A spin glass with local fields on the honeycomb lattice, repeating every 32 sites

The infinite honeycomb lattice consists of the integer points (x, y) with x − y not divisible by 3, with metric R² = x² + xy + y². Spins σ = ±1 have H = −Σ J σσ′ − Σ η σ, with bonds on the pairs at R² = 1. The couplings have periods (4,4) and (−4,8). A cell's sites are a (1,0), b (0,1), c (2,1), d (0,2), e (1,2), f (3,2), g (−1,3), h (1,3), i (2,3), j (4,3), k (−1,4), l (0,4), m (2,4), n (3,4), o (−2,5), p (0,5), q (1,5), r (3,5), s (−2,6), t (−1,6), u (1,6), v (2,6), w (−3,7), x (−1,7), y (0,7), z (2,7), A (−2,8), B (0,8), C (1,8), D (−1,9), F (1,9), G (0,10). Two letters name a bond, which may cross into the next cell. Unless listed, J = 1 and η = 0.

Sample 1: J = −1 on cA, cD, de, gz, im, BD, FG; η = −1 on a, f, g, j, x, z; η = 1 on d, e, i, q; η = −2 on m, o, p, t; η = 2 on l.
Sample 2: J = −1 on cA, dg, fD, hi, hl, kl, st, zC; η = −1 on b, q, r; η = 1 on h, j; η = −2 on c, g, s, B; η = 2 on e, l, t, A.
Sample 3: J = −1 on aA, bd, cD, fG, mn, mq, oF; η = −1 on n, p, y; η = 1 on a, v; η = −2 on b, g, k, u; η = 2 on m, o.
Sample 4: J = −1 on ab, aA, ce, fD, gz, lp, uv; η = −1 on i, k, u, z; η = 1 on d, g, h, v, x, A; η = 2 on e, m, p, w, B, G.

Bound each sample's ground-state energy per cell, E₀, over all configurations of the infinite lattice.

Per cell, E = −S + 2W, where S is the sum of the strengths |J| and |η|, and W is that sum over the broken (positive) terms. A loop with a negative product of J, or a path [a…b] with a negative product of J and its two end fields, must break one of these terms. If such loops and paths are weighted so that those through each term add to at most its strength, their total weight is at most W. Those tried here repeat no letter, paths have at most 6 terms, and loops must close in the infinite lattice.

Sample 1 has S = 68. Its shortest candidates have 3 terms ([de], [dg], [fi], [gz], [lp], [mq], [pq]), and the best weights give W ≥ 5. Breaking fi, lp, d, g, q in every cell (a single letter is a field) would pay for these, but gives [lko] no break. Allowing up to 4, 5, 6 terms (14, 32, 78 candidates) gives 6, 7, 8.
The certificate puts weight 1 on [de], [fi], [gz], [lp], [pq], [lko], [jGFo], cAxyBD. So E₀ ≥ −68 + 2·8 = −52.
Setting σ = +1 only on c, e, h, i, l breaks fi, gz, kl, lp, BD, FG, d, q, so W = 8 and E₀ = −52. The shortest loops and paths proved 63% of W.

Sample 2 has S = 69. Its shortest candidates have 3 terms ([ce], [hl]), and the best weights give W ≥ 2. Breaking ce, hl in every cell would pay for these, but gives [bdg] no break. Allowing up to 4, 5, 6 terms (12, 31, 68 candidates) gives 5, 8, 9.
The certificate puts weight 1 on [ce], [baA], [ehl], [jws], [lpq], [gdbr], [gzCB], [txyB], [cDfih]. So E₀ ≥ −69 + 2·9 = −51.
Setting σ = +1 only on d, e, h, l, p, t, x, A breaks aA, bd, ce, fD, hl, pq, xy, zC, j, so W = 9 and E₀ = −51. The shortest loops and paths proved 22% of W.

Sample 3 has S = 65. Its shortest candidates have 3 terms ([ab], [ko], [uv]), and the best weights give W ≥ 3. Breaking ab, ko, uv in every cell would pay for these, but gives [bdg] no break. Allowing up to 4, 5, 6 terms (9, 18, 41 candidates) gives 4, 5, 8.
The certificate puts weight 1 on [ko], [uv], [bdg], [awjn], [ostp], fDBCFG, himqpl, [baAxy]. So E₀ ≥ −65 + 2·8 = −49.
Setting σ = +1 only on c, d, e, f, h, i, m, o, A breaks dg, fD, hl, ko, os, xA, a, v, so W = 8 and E₀ = −49. The shortest loops and paths proved 38% of W.

Sample 4 has S = 70. Its shortest candidates have 3 terms ([gk], [hi], [im], [vz]), and the best weights give W ≥ 3. Breaking gk, vz, i in every cell would pay for these, but gives [ecA] no break. Allowing up to 4, 5, 6 terms (19, 43, 96 candidates) gives 7, 9, 10.
The certificate puts weight 1 on [im], [dgk], [ecA], [gzv], [hlp], [uyx], [zCB], [BDfG], mnrvuq, [edbaw]. So E₀ ≥ −70 + 2·10 = −50.
Setting σ = −1 only on a, v, z breaks aw, ce, fD, lp, rv, zC, i, k, u, v, so W = 10 and E₀ = −50. The shortest loops and paths proved 30% of W.

All this took 0.3 s, with the cell's loops and paths already listed.